Gap between bands −2 and −1 of a Dirac cone in a square superlattice with plane group p4mm

In the infinite plane, H = σ·p + U + mσz with p = −i∇ and

U = 0.3 C₁ − 0.2 C₃
m = 0.5 − 0.3 C₂
C₁ = cos x + cos y
C₂ = cos x cos y
C₃ = cos 2x + cos 2y

The coordinates are the phases of the reciprocal basis vectors b₁ and b₂, the second anticlockwise of the first, and energies are in units of ħ|b₁| times the cone's velocity. Reciprocal vectors G = (h, j) have integer entries, and |G|² = h² + j². Number the bands in order as …, −1, 1, …, continuing from the bare cones. Bound Δ = min E₋₁(k) − max E₋₂(k).

Bounds, including those on ‖W‖ and |k| below, are rounded outwards (lower ones down, upper ones up). Percentages and bounds on Δ come from the printed numbers.

Subdivision and term-by-term estimates bound the two entries of W = U + mσz: −0.8 ≤ 0.5 + 0.3 C₁ − 0.3 C₂ − 0.2 C₃ ≤ 0.99 and −1.21 ≤ −0.5 + 0.3 C₁ + 0.3 C₂ − 0.2 C₃ ≤ 0.09. So ‖W‖ ≤ 1.21.

H has no lowest level, so a truncated matrix A gives no bound by itself. In the window |E| < 1.1, and for |k| ≤ 0.708, an omitted wave keeps a margin d = |G| − 0.708 − 1.21 − 1.1. If every d is positive, the omitted block of H − E has an inverse between ±1/d, even while W is being switched on. So by the Schur complement, with N states kept, bands −2 and −1 lie between levels N/2 − 1 and N/2 of A − R and the same levels of A + R, where R = Σ W|p⟩⟨p|W/d over the omitted states. A bound counts only if it falls inside the window. Where a coarse search puts the edges:

states | least d | E₋₂ at X, in A | certified | E₋₁ at M, in A | certified
18 | (√4 − 0.708) − 2.31 ≈ −1.02 | −0.7764 | no bound | −0.5448 | no bound
42 | (√8 − 0.708) − 2.31 ≈ −0.19 | −0.7435 | no bound | −0.5261 | no bound
90 | (√16 − 0.708) − 2.31 ≈ 0.98 | −0.7423 | [−0.7429, −0.7416] | −0.52354 | [−0.52392, −0.52313]
162 | (√26 − 0.708) − 2.31 ≈ 2.08 | −0.74210 | [−0.74210, −0.74209] | −0.52341 | [−0.52341, −0.52340]

In A, E₋₂ is too low with 18, 42 or 90 states, and E₋₁ is too low with 18, 42 or 90 states. The lattice's symmetries, with the spin turned to match and time reversed for each reflection, leave 1/8 of the zone, a triangle with corners Γ = (0, 0), X = (1/2, 0) and M = (1/2, 1/2).

k | bare cones | E₋₂ | E₋₁
Γ | −1.00, 0 | [−0.945, −0.944] | [−0.377, −0.376]
X | −0.50, −0.50 | [−0.743, −0.742] | [−0.481, −0.480]
M | −0.71, −0.71 | [−0.820, −0.819] | [−0.524, −0.523]

A is affine in k. On a triangle, the top Ritz value of A + R in the centre's states up to band −2 is convex, and so greatest at a corner. Six triangles give E₋₂ ≤ −0.715:

corners | top Ritz value there
Γ, (1/4, 0), (1/4, 1/4) | −0.931, −0.829, −0.816
(1/4, 0), (3/8, 1/8), (1/4, 1/4) | −0.824, −0.772, −0.831
(1/4, 0), X, (3/8, 1/8) | −0.817, −0.715, −0.774
(1/4, 1/4), (3/8, 1/8), (1/2, 1/4) | −0.827, −0.774, −0.755
(1/4, 1/4), (1/2, 1/4), M | −0.796, −0.768, −0.790
(3/8, 1/8), X, (1/2, 1/4) | −0.766, −0.728, −0.767

For E₋₁, add to A − R a large multiple of the projector on the centre's states up to band −2. By its rank, the least eigenvalue is still at most the level that bounds E₋₁. That is concave, and so least at a corner. Six triangles give E₋₁ ≥ −0.532:

corners | least eigenvalue there
Γ, (1/4, 0), (1/4, 1/4) | −0.383, −0.425, −0.468
(1/4, 0), X, (1/4, 1/4) | −0.428, −0.514, −0.466
(1/4, 1/4), X, (1/2, 1/4) | −0.480, −0.498, −0.513
(1/4, 1/4), (1/2, 1/4), (3/8, 3/8) | −0.471, −0.517, −0.511
(3/8, 3/8), (1/2, 1/4), (1/2, 3/8) | −0.514, −0.506, −0.520
(3/8, 3/8), (1/2, 3/8), M | −0.515, −0.519, −0.532

Conversely, E₋₂ ≥ −0.742099 at X and E₋₁ ≤ −0.523402 at M, so Δ ≤ 0.218697. The slack is the distance to that, as a share of its size. Now bisect the worst cell repeatedly, each half keeping its parent's bound if that is better.

triangles | max E₋₂ ≤ | min E₋₁ ≥ | Δ ≥ | slack | time
6 + 6 | −0.715 | −0.532 | 0.183 | 16% | 0.7 s
24 + 24 | −0.742037 | −0.523408 | 0.218629 | 0.031% | 3.2 s

So 0.218629 ≤ Δ ≤ 0.218697. Discarding the cells whose bounds rule them out puts the maximum within 0.016 of X and the minimum within 0.0079 of M, up to symmetry, so the gap is indirect.